The ground-state spin of Fe₉ as a triangular cupola

All 9 sites are Fe³⁺ (s = 5/2). H = Σ J Sᵢ·Sⱼ over 15 bonds (model values, cm⁻¹):
J = 20 on 1–2, 1–6, 1–7, 2–3, 2–7, 3–4, 3–8, 4–5, 4–8, 5–6, 5–9, 6–9, 7–8, 7–9, 8–9
Without diagonalizing, which total spin from 1/2 to 45/2 has the least energy E(S)? M is the total Sᶻ.

Bounds, including those in the coupled state's steps, are rounded outwards (lower ones down, upper ones up) unless marked “about”. Differences and the percentage come from the printed bounds.

Lieb–Mattis fails on the loop 1–2–7–1, with its 3 antiferromagnetic bonds. A best collinear state turns 2, 4, 6, 7 down and frustrates 2–7, 3–8, 5–9, 8–9, for an energy −1875 + 2×500 = −875 and |M| = 5/2.

S(A) sums the spins on the sites A, and a ⊗ b → c gives the sizes of two spins and of their sum. In a coupled state Sᵢ acts as gᵢS(A) (projection theorem), with g = 1 at first. Joining A to B adds the energy K times the product S(A)·S(B), where K = Σ J gᵢgⱼ over the bonds between them:
  Align S(5,8) to 5: g = 1/2.
  S₄ with S(5,8), 5/2 ⊗ 5 → 5/2: product (8.75 − 8.75 − 30)/2 = −15, K = 2×20×(1/2) = 20, energy −300; g scales by (8.75 − 15)/8.75 = −5/7 and 12/7.
  S(4,5,8) with S₉, 5/2 ⊗ 5/2 → 2: product (6 − 8.75 − 8.75)/2 = −5.75, K = 2×20×(6/7) = 240/7, energy −1380/7; g scales by 1/2 and 1/2.
  S₁ with S(4,5,8,9), 5/2 ⊗ 2 → 9/2: product (24.75 − 8.75 − 6)/2 = 5, K = 0, energy 0; g scales by (8.75 + 5)/24.75 = 5/9 and 4/9.
  S(1,4,5,8,9) with S₆, 9/2 ⊗ 5/2 → 2: product (6 − 24.75 − 8.75)/2 = −13.75, K = 20×(5/9) + 20×(4/21) + 20×(2/9) = 1220/63, energy −16775/63; g scales by (24.75 − 13.75)/6 = 11/6 and −5/6.
  S(1,4,5,6,8,9) with S₇, 2 ⊗ 5/2 → 1/2: product (0.75 − 6 − 8.75)/2 = −7, K = 20×(55/54) + 20×(22/63) + 20×(11/27) = 6710/189, energy −6710/27; g scales by (6 − 7)/0.75 = −4/3 and 7/3.
  S(1,4…9) with S₃, 1/2 ⊗ 5/2 → 3: product (12 − 0.75 − 8.75)/2 = 1.25, K = 20×(220/567) + 20×(−88/189) = −880/567, energy −1100/567; g scales by (0.75 + 1.25)/12 = 1/6 and 5/6.
  S(1,3…9) with S₂, 3 ⊗ 5/2 → 1/2: product (0.75 − 12 − 8.75)/2 = −10, K = 20×(−55/243) + 20×(5/6) + 20×(7/18) = 4840/243, energy < −199.17.
So min E ≤ −300 − 1380/7 − 16775/63 − 6710/27 − 1100/567 − 199.17 < −1213.0, with S = 1/2. A matrix-product state certifies E(1/2) ≤ −1321. Any sector with a lower bound above that is out.

Split H − 90M into solvable pieces, whose minima add up to a lower bound. M′ is a piece's own M:
  20 S₁·S₆ − 40M′ is least at 5/2 ⊗ 5/2 → 1: 20×(−7.75) − 40×1 = −195; likewise S₂·S₃ and S₄·S₅
  10 S(1,2,7)² − 50M′ is least at spin 3/2: 10×3.75 − 50×(3/2) = −37.5; likewise S(3,4,8)² and S(5,6,9)²
  10 S(7,8,9)² − 40M′ is least at spin 3/2: 10×3.75 − 40×(3/2) = −22.5
The pieces' fields total 50 + 40 = 90 on every site. Subtract the squares' s(s+1) terms, 1050. The sum is −3×195 − 3×37.5 − 22.5 − 1050 = −1770, so at M = S, E(S) ≥ −1770 + 90S. That reaches −1321 at S ≈ 4.99, and excludes S ≥ 11/2.

A moment bound minimizes ⟨H⟩ requiring only ⟨O†O⟩ ≥ 0 for spin polynomials O of a given degree (at degree 3, scalars and vectors on connected sites), and that S² acts as S(S+1) in the moments used. Optimality adds two facts about a sector's lowest state: ⟨[H, Sᵢ·Sⱼ×Sₖ]⟩ = 0, and ⟨[O, [H, O]]⟩ ≥ 0 for O = Σ c Sᵢ·Sⱼ. Certified bounds on E(S) (costs are for S = 1/2), with a dash where one wasn't run:
S | multiplets | degree 1 (8 moments, <0.1 s) ≥ | degree 2 (132, 0.2 s) ≥ | + optimality (132, 0.2 s) ≥ | + degree 3 (779, 2 s) ≥ | trial ≤
1/2 | 26,775 | −1570.7 | −1363.6 | −1356.2 | −1336.9 | −1321.0
3/2 | 50,904 | −1553.2 | −1346.8 | −1339.1 | −1320.8 | −1302.9
5/2 | 70,146 | −1524.0 | −1317.3 | – | – | –
7/2 | 83,000 | −1483.2 | −1275.2 | – | – | –
9/2 | 88,900 | −1430.7 | −1220.7 | – | – | –
The spins not listed are already excluded.

Degree 1 removes none; degree 2 removes S = 5/2, 7/2 and 9/2; optimality removes none; degree 3 removes S = 3/2. E(1/2) is enclosed to 15.9 cm⁻¹ (1.2% of 1321). So the ground state has S = 1/2, and not the collinear 5/2. The lowest level of another spin lies between −1320.8 + 1321 = 0.2 and −1302.9 + 1336.9 = 34 cm⁻¹ higher. In H − hM, no higher spin crosses before h = 0.2 cm⁻¹, about 0.21 T at g = 2 (0.9337 cm⁻¹ per tesla).

Uncertified, symmetrized ⟨Sᵢ·Sⱼ⟩ at S = 1/2 in the last relaxation (trial state in brackets), for one bond of each symmetry class: −3.48 (−3.48) on 1–2, −7.46 (−7.39) on 1–6, −3.80 (−3.73) on 1–7, −3.76 (−3.69) on 7–8.